Quantum Max Cut on a graph with 12 vertices and 22 edges

On 12 qubits, hᵢⱼ = (1 − SWAPᵢⱼ)/2 projects on a singlet. Bound the top eigenvalue λ of Σ hᵢⱼ over the 22 edges 1–2, 1–3, 1–5, 2–3, 2–7, 2–12, 3–4, 3–5, 4–5, 4–6, 5–6, 6–7, 6–12, 7–8, 7–9, 8–9, 8–10, 9–10, 9–11, 10–11, 10–12, 11–12.

Bounds are rounded outwards (lower ones down, upper ones up). Percentages come from the printed bounds, and the share of λ that the matching achieves is rounded down.

Any state's score bounds λ from below. A maximum cut, {1,4,5,7,8,11,12} | {2,3,6,9,10}, misses 1–5, 2–3, 4–5, 7–8, 9–10, 11–12, and scores 16/2 as a product state. Singlets on the matching 1–2, 3–5, 4–6, 7–9, 8–10, 11–12 leave 1/4 on the other edges, and score 6 + 16/4 = 10.

From above, a star of d edges has Σh ≤ (d+1)/2, so the positive parts of 2⟨h⟩ − 1 form a fractional matching. Its dual, yᵢ + yⱼ ≥ 1 with y = 1/2 on every vertex, gives λ ≤ (22 + 6)/2 = 14.

Squares of Hermitian operators are nonnegative, and expand by h² = h and {hᵢⱼ, hᵢₖ} = (hᵢⱼ + hᵢₖ − hⱼₖ)/2. Images are under the 8 symmetries generated by (7 12)(8 11)(9 10), (1 4)(2 6)(3 5) and (1 8)(2 7)(3 9)(4 11)(5 10)(6 12).
  (6 − 3(h₁,₂ + h₁,₃) − 4h₁,₅)² = 36 − 16.5(h₁,₂ + h₁,₃) − 20h₁,₅ − 4.5h₂,₃ − 6(h₂,₅ + h₃,₅), weight 7, 4 images
  (5 − 2(h₁,₂ + h₂,₃ + h₂,₇ + h₂,₁₂))² = 25 − 10(h₁,₂ + h₂,₃ + h₂,₇ + h₂,₁₂) − 2(h₁,₃ + h₁,₇ + h₁,₁₂ + h₃,₇ + h₃,₁₂ + h₇,₁₂), weight 15, 4 images
  (7 − 3(h₁,₃ + h₂,₃ + h₃,₅) − 4h₃,₄)² = 49 − 18(h₁,₃ + h₂,₃ + h₃,₅) − 22h₃,₄ − 4.5(h₁,₂ + h₁,₅ + h₂,₅) − 6(h₁,₄ + h₂,₄ + h₄,₅), weight 6, 4 images
  (3 − 2(h₁,₂ + h₁,₃ + h₂,₃))² = 9 − 6(h₁,₂ + h₁,₃ + h₂,₃), weight 2, 4 images
The weighted sum is ≥ 0, with constant 4×7×36 + 4×15×25 + 4×6×49 + 4×2×9 = 3756. Dropping non-edges, each coefficient of −h should reach 301:
  1–2, 4–6, 7–8, 11–12: 7×16.5 + 15×10 + 6×4.5 + 2×6 = 304.5
  1–3, 4–5, 8–9, 10–11: 7×16.5 + 15×2 + 6×18 + 6×6 + 2×6 = 301.5
  1–5, 3–4, 8–10, 9–11: 7×20 + 6×4.5 + 6×22 = 299, short by 2 each
  2–3, 5–6, 7–9, 10–12: 7×4.5 + 15×10 + 6×18 + 2×6 = 301.5
  2–7, 2–12, 6–7, 6–12: 2×15×10 = 300, short by 1 each
  3–5, 9–10: 2×7×6 + 2×6×18 = 300, short by 1 each
Since h ≤ 1, λ ≤ (3756 + 14)/301 < 12.5250.

Diagonalization certifies 11.11952 ≤ λ ≤ 11.11953. Measured from the lower end, the stars are 26% off and these squares 13%. At level k of a hierarchy, a semidefinite program finds the best sum of squares of degree-k polynomials in Paulis or swaps:
  Pauli level 1 (15 moments): λ ≤ 14.3350, 29% off
  swap level 1 (243 moments): λ ≤ 11.5784, 4.1% off
  Pauli level 2 (243 moments, 0.2 s): λ ≤ 11.2890, 1.5% off
  swap level 1 plus products of two edges (1199 moments, 3 s): λ ≤ 11.11954, <0.001% off

Uncertified ⟨h⟩ at swap level 1 (in brackets, the top eigenstate), for one edge of each symmetry class: 0.56 (0.28) on 1–2, 0.37 (0.65) on 1–3, 0.76 (0.82) on 1–5, 0.48 (0.30) on 2–3, 0.57 (0.73) on 2–7, 0.33 (0.02) on 3–5. The relaxation puts 7.566 on the 21 pairs within {1…7}, where a total spin ≥ 1/2 allows (7 − 1)(7 + 3)/8 = 7.5. That constraint with its symmetry images gives 11.5354, closing 9% of the gap.

Total spin 6 scores 0. For each lower total spin S, the top eigenvalue, and its bound from swap level 1 with ⟨hS²⟩ = S(S+1)⟨h⟩ imposed:
  S = 5, irrep [11,1], dimension 12 − 1 = 11: x/2 ≈ 3.186, where x² − 7x + 4 = 0; bound 3.256
  S = 4, irrep [10,2], dimension 66 − 12 = 54: 5.663; bound 6.191
  S = 3, irrep [9,3], dimension 220 − 66 = 154: 7.986; bound 8.476
  S = 2, irrep [8,4], dimension 495 − 220 = 275: 9.574; bound 10.135
  S = 1, irrep [7,5], dimension 792 − 495 = 297: 10.708; bound 11.198
  S = 0, irrep [6,6], dimension 924 − 792 = 132: 11.120; bound 11.568
Only S = 0 and 1 have bounds reaching λ.

By the printed squares alone, the matching achieves 10/12.5250 ≥ 79.8% of λ.